Three-photon Rabi model with a Stark term and a Kerr term: fifth level of a sector

A doublet (σz = ±1, σ₊ = σ₋† = |↑⟩⟨↓|) couples to an untruncated oscillator a. In units of a's quantum,
H = a†a + 0.25σz + 0.5σz a†a + 0.02a†²a² + 0.05(a³ + a†³)(σ₊ + σ₋).
Enclose the fifth-lowest eigenvalue E among the states that H connects to |0,↓⟩ (no quanta).

Bounds are rounded outwards (lower ones down, upper ones up). Gaps and percentage errors come from the printed numbers.

a³σ₊ annihilates |0,↓⟩, and a†³σ₊ and a†³σ₋ alternately generate |0,↓⟩, |3,↑⟩, |6,↓⟩, |9,↑⟩, |12,↓⟩, …. In this chain d(n) = ⟨n|H|n⟩ and β(n) = ⟨n−1|H|n⟩², counting sites from 0.
|6j,↓⟩: d(2j) = 6j − 0.25 − 0.5(6j) + 0.02(6j)(6j−1) = 0.72j² + 2.88j − 0.25, β(2j) = 0.0025(6j)(6j−1)(6j−2).
|6j+3,↑⟩: d(2j+1) = (6j+3) + 0.25 + 0.5(6j+3) + 0.02(6j+3)(6j+2) = 0.72j² + 9.6j + 4.87, β(2j+1) = 0.0025(6j+3)(6j+2)(6j+1).
Thus d = −0.25, 4.87, 3.35, 15.19, 8.39, 26.95, 14.87, 40.15, … and β = 0, 0.015, 0.3, 1.26, 3.3, 6.825, 12.24, 19.95, ….

For any weight q > 0, a link can lower the energy by at most qψ(n)² + (β/q)ψ(n−1)², by a completed square. So H ≥ diag R, with R(n) = d(n) − q(n) − β(n+1)/q(n+1) and q(0) = 0. For the tail, q(2j) = 0.01(6j)(6j−1) and q(2j+1) = 0.02(6j+3)(6j+2) give
R(2j) = 0.72j² + 2.88j − 0.25 − 0.01(6j)(6j−1) − 0.125(6j+1) = 0.36j² + 2.19j − 0.375,
R(2j+1) = 0.72j² + 9.6j + 4.87 − 0.02(6j+3)(6j+2) − 0.25(6j+4) = 7.5j + 3.75.
Beyond site 11, R(n) ≥ R(12) = 25.725 ≥ x = 13.19, so there the pivots of H − x, eliminated inwards by p(n) = d(n) − x − β(n+1)/p(n+1), are at least q(n). From q(12) = 12.6, rounding down:
p(11): 57.68 − 107.1/12.6 → 49.18
p(10): 18.96 − 81.84/49.18 → 17.295
p(9): 41.6 − 60.9/17.295 → 38.078
p(8): 9.6 − 43.875/38.078 → 8.447
p(7): 26.96 − 30.36/8.447 → 23.365
p(6): 1.68 − 19.95/23.365 → 0.826
p(5): 13.76 − 12.24/0.826 → −1.059
p(4): −4.8 + 6.825/1.059 → 1.644
p(3): 2 − 3.3/1.644 → −0.008
p(2): −9.84 + 1.26/0.008 → 147.66
p(1): −8.32 − 0.3/147.66 → −8.323
p(0): −13.44 + 0.015/8.323 → −13.439
With four negative pivots, Sylvester's law of inertia allows at most four levels below x, so E ≥ 13.19.

Cutting the chain after site 11 can only raise each level (Ritz). At x = 13.192, rounding up:
p(11): 57.678 → 57.678
p(10): 18.958 − 81.84/57.678 → 17.54
p(9): 41.598 − 60.9/17.54 → 38.126
p(8): 9.598 − 43.875/38.126 → 8.448
p(7): 26.958 − 30.36/8.448 → 23.365
p(6): 1.678 − 19.95/23.365 → 0.825
p(5): 13.758 − 12.24/0.825 → −1.078
p(4): −4.802 + 6.825/1.078 → 1.53
p(3): 1.998 − 3.3/1.53 → −0.158
p(2): −9.842 + 1.26/0.158 → −1.867
p(1): −8.322 + 0.3/1.867 → −8.161
p(0): −13.442 + 0.015/8.161 → −13.44
Five are negative, so E < 13.192.

Likewise, with more digits and enough sites to converge, for levels 1 to 6:
level | uncoupled | lower | upper
1 | −0.25 | −0.2530 | −0.2529
2 | 3.35 | 3.0734 | 3.0735
3 | 4.87 | 5.0371 | 5.0372
4 | 8.39 | 7.5833 | 7.5834
5 | 14.87 | 13.1909 | 13.1910
6 | 15.19 | 15.7198 | 15.7199
Levels 2 and 3 stay at least 1.96 apart.

Levels 4 to 6 have the mean spacing D ≈ 4.07. Each row is a separate certificate, whose pivots keep more digits than the worked ones.
last site kept | lower (pivots) | upper (chain cut there) | gap/D | time
4 | 9.43 (tail) | 15.75 | 1.6 | 4 ms
5 | 9.43 (tail) | 15.71 | 1.5 | 6 ms
7 | 13.12 | 13.30 | 0.044 | 4 ms
9 | 13.1893 | 13.1924 | 7.6e-4 | 4 ms
11 | 13.190987 | 13.191009 | 5.4e-6 | 4 ms
13 | 13.190999838 | 13.190999931 | 2.3e-8 | 5 ms
(tail): set by the least R further out.

The uncertified eigenvector's largest weights are 88.9% on |18,↓⟩, 4.9% on |15,↑⟩ and 3.2% on |21,↑⟩, with ⟨a†a⟩ ≈ 17.9 and ⟨σz⟩ ≈ −0.823. Second-order perturbation theory about site 6 gives 14.87 − 12.24/12.08 − 19.95/25.28 ≈ 13.068, which is too low by 3.0% of D.